Delsarte–Yudin and Cohn–Woo three-point bounds for 16 particles on the sphere S² with the Gaussian core exp(−2.5r²)

N = 16 classical particles lie on the unit sphere in ℝ³, and r is the chord between two. The energy E sums exp(−2.5r²) over all 120 pairs, and E₀ is its minimum.

Bounds are rounded outwards (lower ones down, upper ones up). The percentages that pairs and triples leave or close come from the printed bounds.

With t = x·y = 1 − r²/2, a pair has f(t) = exp(5t − 5). The zonal polynomials of S² are P₁ = t, P₂ = (3t² − 1)/2, P₃ = (5t³ − 3t)/2, P₄ = (35t⁴ − 30t² + 3)/8, P₅ = (63t⁵ − 70t³ + 15t)/8, P₆ = (231t⁶ − 315t⁴ + 105t² − 5)/16, … By the addition theorem, each structure factor S_k = 1 + (1/8) Σ_pairs P_k(t) is a sum of squares. For h = Σ c_k P_k,
E = 128 c₀ − 8 h(1) + Σ_pairs (f − h) + 8 Σ_(k≥1) c_k S_k,
so E₀ ≥ 128 c₀ − 8 h(1) if h ≤ f and c₁, c₂, … ≥ 0.

Where should h touch f? The uniform moments are ⟨t^j⟩ = 0, 1/3, 0, 1/5, 0, 1/7, … If S₁ to S_m vanished, a particle's 15 partners would have Σ t^j = 16⟨t^j⟩ − 1 = −1, 13/3, −1, 11/5, −1, 9/7, … up to j = m. Rule m, the Gauss or Radau quadrature for these sums, puts w partners at each root t of a polynomial. As f's derivatives are nonnegative, its Hermite interpolant there is an h ≤ f. Each has c_k ≥ 0, and proves E₀ ≥ 8 Σ w f. The last column is the rule's own 1 + Σ w P_(m+1)(t), which no real configuration can make negative. All entries are calculated from the unrounded t and w.
m | polynomial | t (w) | f(t) | lower bound | S_(m+1)
1 | 15t + 1 | −1/15 (15) | 0.004828 | 0.57 | −6.4
2 | (t + 1)(21t − 5) | −1 (3.69), 5/21 (11.31) | 4.540×10⁻⁵, 0.02216 | 2.00 | −6.3
3 | 18t² + 3t − 5 | −0.617 (7.27), 0.450 (7.73) | 0.0003082, 0.06401 | 3.97 | −3.6
4 | (t + 1)(25t² − 4t − 5) | −1 (1.56), −0.374 (7.29), 0.534 (6.15) | 4.540×10⁻⁵, 0.001037, 0.09745 | 4.855 | −2.7
5 | 35t³ + 15t² − 15t − 3 | −0.823 (3.53), −0.181 (6.21), 0.575 (5.26) | 0.0001101, 0.002725, 0.1196 | 5.1737 | 0
The rule for m = 6 is the same. Rule 5 has S₇ = 5.6, S₈ = 1.3, S₉ = −1.5, S₁₀ = 0.96, S₁₁ = 0.23. Imposing S_k ≥ 0 up to k = 20 gives 5.2027.

For an explicit h of degree 5, round the nodes to −0.8, −0.8, −0.2, −0.2, 0.6, 0.6 (doubled where h is tangent). Calculated unrounded and shown to 6 decimals, f's divided differences are
order 0: 0.000123, 0.000123, 0.002479, 0.002479, 0.135335, 0.135335
order 1: 0.000617, 0.003926, 0.012394, 0.166071, 0.676676
order 2: 0.005514, 0.014114, 0.192096, 0.638257
order 3: 0.014332, 0.12713, 0.557701
order 4: 0.08057, 0.307551
order 5: 0.162129
h = 0.000123 + 0.000617(t + 0.8) + 0.005514(t + 0.8)² + 0.014332(t + 0.8)²(t + 0.2) + 0.08057(t + 0.8)²(t + 0.2)² + 0.162129(t + 0.8)²(t + 0.2)²(t − 0.6)
= 0.005553 + 0.022003t + 0.06114t² + 0.194928t³ + 0.307551t⁴ + 0.162129t⁵
= 0.087443 + 0.208444 P₁ + 0.216503 P₂ + 0.150029 P₃ + 0.070297 P₄ + 0.020588 P₅.
Here f − h = (t + 0.8)²(t + 0.2)²(t − 0.6)² f⁽⁶⁾(ξ)/720 ≥ 0, h(1) = 0.753304 and E₀ ≥ 5.166.

Could real particles follow rule 5? Call its shells A, B, C. The polynomials ℓ_a = Σ ℓ_ak P_k that are 1 on shell a and 0 on the others are 0.2554 − 0.4394 P₁ + 0.743 P₂, 0.2885 − 0.5099 P₁ − 1.3734 P₂, 0.4561 + 0.9493 P₁ + 0.6304 P₂. Sums of their products would be uniform averages, so a pair in shell c, at t, would carry 16 Σ ℓ_ak ℓ_bk P_k(t)/n_k − ℓ_a(1)δ_bc − ℓ_b(1)δ_ac triangles with the other sides a and b, where n_k = 1, 3, 5 counts harmonics. The table uses the unrounded t and ℓ, and takes each triangle on one of its sides.
ab on c | Gram determinant | count
AA on A | −2.145 | −0.011
AB on A | −0.632 | 0.107
AC on A | 0.094 | 2.431
BB on A | 0.203 | 3.303
BC on A | 0.131 | 2.801
CC on A | −0.884 | 0.029
BB on B | 0.89 | 1.549
BC on B | 0.641 | 1.786
CC on B | 0.185 | 1.885
CC on C | 0.388 | 2.017
The count is negative for AA on A. The count is positive, although a negative determinant forbids the triangle, for AB on A and CC on A.

For three distinct particles x, y, z let u = x·y, v = x·z, p = y·z − uv and q = (1 − u²)(1 − v²). The zonal polynomials of the azimuths about x become Q₀ = 1, Q₁ = p, Q₂ = 2p² − q, Q₃ = 4p³ − 3pq, Q₄ = 8p⁴ − 8p²q + q², Q₅ = 16p⁵ − 20p³q + 5pq², … Averaged over triples, M_k[i, j] = 14⟨u^i v^j Q_k⟩ + ⟨u^(i+j) (1 − u²)^k⟩ is positive semidefinite, by the same addition theorem, and the Gram determinant requires q ≥ p². A semidefinite program adds this up to total degree D, and interval arithmetic verifies its bound.
D | moments | nearest shells t (w) with w > 0.06, uncertified | lower bound | seconds
10 | 66 | …, −0.66 (0.9), −0.34 (1.7), −0.15 (3.7), 0.08 (1), 0.58 (5) | no gain | 0.9
12 | 101 | …, −0.38 (1.7), −0.15 (4), 0.03 (0.7), 0.3 (0.2), 0.58 (5) | 5.2039 | 1.7
14 | 146 | …, −0.46 (1.4), −0.23 (2.9), −0.06 (2.5), 0.51 (2), 0.61 (3.2) | 5.2170 | 2.1
16 | 203 | …, −0.7 (0.3), −0.41 (2.1), −0.12 (4.5), 0.53 (3.4), 0.63 (1.9) | 5.2282 | 7.5
At D = 14 and 16 the partners aren't all resolved into sharp shells. Each t is a group's mean, and the rms spread about the means is 0.03 and 0.05.

The best of 1000 numerical descents has, numerically, the point group T, 2 kinds of site (12 + 4) and the Delaunay coordinations 5 (×12), 6 (×4). Its pairs lie at t = −0.878 (×6), −0.859 (×12), −0.783 (×6), −0.444 (×12), −1/3 (×6), −0.193 (×12), −0.157 (×12), −0.005 (×12), 0.478 (×12), 0.574 (×12), 0.606 (×12), 0.661 (×6), where f = 8.336×10⁻⁵, 9.195×10⁻⁵, 0.0001347, 0.0007323, 0.001273, 0.002561, 0.003072, 0.006557, 0.07358, 0.1190, 0.1398, 0.1836 (at the unrounded t). Its verified energy gives 5.2282 ≤ E₀ ≤ 5.2543. Pairs alone leave 0.98% of the upper bound. Triples close 0% of that at D = 10, 2.3% at D = 12, 27.7% at D = 14 and 49.4% at D = 16, leaving 0.50%.

At D = 16 the gain over pairs (uncertified) falls to 92% without M₀, 2% without M₁, 42% without M₂, 37% without M₃, 65% without M₄ and 60% without M₅. It stays above 95% without q ≥ p². These tests don't cover the other constraints. S₁ to S₉ are 0.00041, 0.00076, 0.0013, 0.00094, 0.0033, 0.67, 4.5, 0.98, 0.13 in the relaxed optimum and 0, 0, 0.013, 0.0088, 0, 0.75, 4.3, 0.85, 0.33 in the trial. On the trial, the certificate's slack comes from M₁ (31%), penalized triangles (23%), M₃ (18%), M₄ (15%) and smaller terms (13%).